The spatial extent of 4-fluoropyridine from density matrices under an energy cap

4-Fluoropyridine, C₅H₄FN, is the planar ring N–CH–CH–C(F)–CH–CH, numbered 1 to 6 in that order, with F7 on C4. The ring atoms lie on a circle in the yz plane, with z pointing from its centre to N1 and numbers increasing from +z towards +y, and outside bonds are radial. Its bonds, and their symmetric copies, are N1–C2 = 1.33, C2–C3 = 1.40, C3–C4 = 1.39, C4–F7 = 1.33 and C–H = 1.09 Å. Ĥ is the Coulomb Hamiltonian of 8 π electrons (42 more are frozen) in 7 orbitals: π₁² π₂² π₃² π₄² of Hartree–Fock (RHF) in cc-pVDZ, and the 3 virtual π combinations closest to the STO-3G space. Its rounded integrals define a finite-basis problem, not the continuum one. Energies are in mEh, with totals counted from E(RHF) = −345.569 Eh. The Fock levels are π₁ −710 (85% on F7), π₂ −546 (29% on N1), π₃ −381 (29% each on C4 and N1), π₄ −360 (26% each on C3 and C5), π₅ 205 (35% on C4), π₆ 212 (26% each on C2 and C6) and π₇ 437. Percentages are uncertified weights of orbitals on atoms and, below, of vectors in excitations i → a of the RHF determinant (only the largest are listed).

ψ is the lowest of 260 ¹A₁ states (in C₂v), and A is the spatial extent, Σr² over the 8 active electrons, about the centre of nuclear charge (in a₀²). Operators are projected on these states. Enclose ⟨A⟩ in ψ by semidefinite programs over the 365 elements of the one- and two-electron density matrices, given the electron number N, the spin S and an upper bound U on the energy. Bounds are rounded outwards. Widths are taken from the printed bounds; other table entries, intermediate steps and diagnostics use unrounded values.

The one-electron matrix of A has the rounded eigenvalues 5.93, 8.34, 8.67, 12.63, 13.06, 14.06, 19.65. Filling the unrounded ones from either end with 4 pairs gives A₋ = 71.1 ≤ A ≤ A₊ = 118.8. Shell by shell, RHF gives 2×17.983 (π₁) + 2×11.785 (π₂) + 2×10.662 (π₃) + 2×11.316 (π₄) ≈ 103.49. Every state has ⟨O†O⟩ ≥ 0 for O ~ aa (D), a†a† (Q) and a†a (G), and ⟨O†O + OO†⟩ ≥ 0 for aaa (T1) and a†aa (T2). For O ~ a†a that keep its spin and spatial symmetry, the eigenstate ψ also obeys 11 Brillouin equations ⟨[Ĥ, O]⟩ = 0 (B) and, being the lowest, stability, ⟨[O†, [Ĥ, O]]⟩ ≥ 0 (St). So ⟨A⟩ lies between the extremes of A over all density matrices that pass these tests and have ⟨Ĥ⟩ ≤ U; no gap is needed. With U = −69.98, from full CI, verified dual solutions give these intervals, whose widths are in units of 0.154, the distance from RHF's 103.492 to the uncertified true 103.338:
conditions | largest block | seconds | energy ≥ | ⟨A⟩ | width
D and occupations ≤ 2 | 18 | 0.14 | −2473 | [72.5, 118.8] | 300
DQ | 18 | 0.19 | −320 | [93.3, 106.6] | 86
DQG | 29 | 0.33 | −82 | [102.0, 104.6] | 17
DQG + B | 29 | 0.31 | −82 | [102.86, 103.71] | 5.5
DQG + T1 + T2 | 185 | 6.3 | −70.38 | [103.10, 103.57] | 3.1
DQG + T1 + T2 + B | 185 | 6.3 | −70.38 | [103.27, 103.40] | 0.84

B removes 67% of the DQG width. It cannot raise the energy bound, since the relaxed set is closed under orbital rotations. T1 and T2 take the distance from that bound to U from 12.02 to 0.4, for which a square-root law predicts a width of 2.6×√(0.4/12.02) ≈ 0.47; it is 0.47. Keeping occupations between 0 and 2, DQG + B gives [102.7, 103.9] without D, [102.1, 103.9] without Q and [95.5, 104.7] without G.

On states of this N and S, with the squares O†O sorted by O's spin, the DQG certificates read, with rounded multipliers, A − 102.0 ⪰ 0.0593(U − Ĥ) + squares, whose mean in ψ includes 42% from singlet G, 29% from triplet G and 14% from singlet D; and 104.6 − A ⪰ 0.0495(U − Ĥ) + squares, whose mean in ψ includes 45% from singlet G, 29% from triplet G and 11% from singlet D. DQG's extreme one-electron density matrices (uncertified) differ most in:
element | of A | at the minimum | in ψ | at the maximum
π₄–π₆ | 2.15 | −0.091 | 0.022 | 0.141
π₁–π₅ | 1.93 | −0.108 | −0.001 | 0.084
π₃–π₅ | 1.47 | −0.072 | −0.030 | 0.061
π₁–π₇ | 1.09 | −0.057 | −0.001 | 0.033
The minimum has |⟨[Ĥ, O]⟩| = 150 for the rotation of π₁ into π₅, and a violated doublet T2 condition, led by a†(π₆) a(π₇) a(π₃). The maximum has |⟨[Ĥ, O]⟩| = 150 for the rotation of π₄ into π₆, and a violated doublet T2 condition, led by a†(π₃) a(π₂) a(π₆).

Looser caps give these intervals, beside the extremes over genuine states under the same cap:
cap U | all ¹A₁ states (uncertified) | DQG | DQG + B | DQG + B + St
none | – | [71.1, 118.8] | [72.8, 113.9] | [85.8, 108.0]
0 (RHF) | [99.8, 106.2] | [99.4, 106.5] | [101.4, 104.5] | [101.4, 104.5]
−65.6 (CISD) | [102.6, 104.1] | [101.7, 104.8] | [102.7, 103.8] | [102.7, 103.8]
−69.98 (full CI) | [103.319, 103.357] | [102.0, 104.6] | [102.86, 103.71] | [102.86, 103.71]

Under the RHF and CISD caps, DQG + B gives a narrower interval than perfect knowledge of which density matrices belong to states would. With no cap, B and St leave 47% of DQG's interval, and B alone 86%. The RHF value, 103.492, is first excluded by DQG + T1 + T2 + B, and that proves that correlation in this space lowers ⟨A⟩ by 0.09 to 0.23 a₀².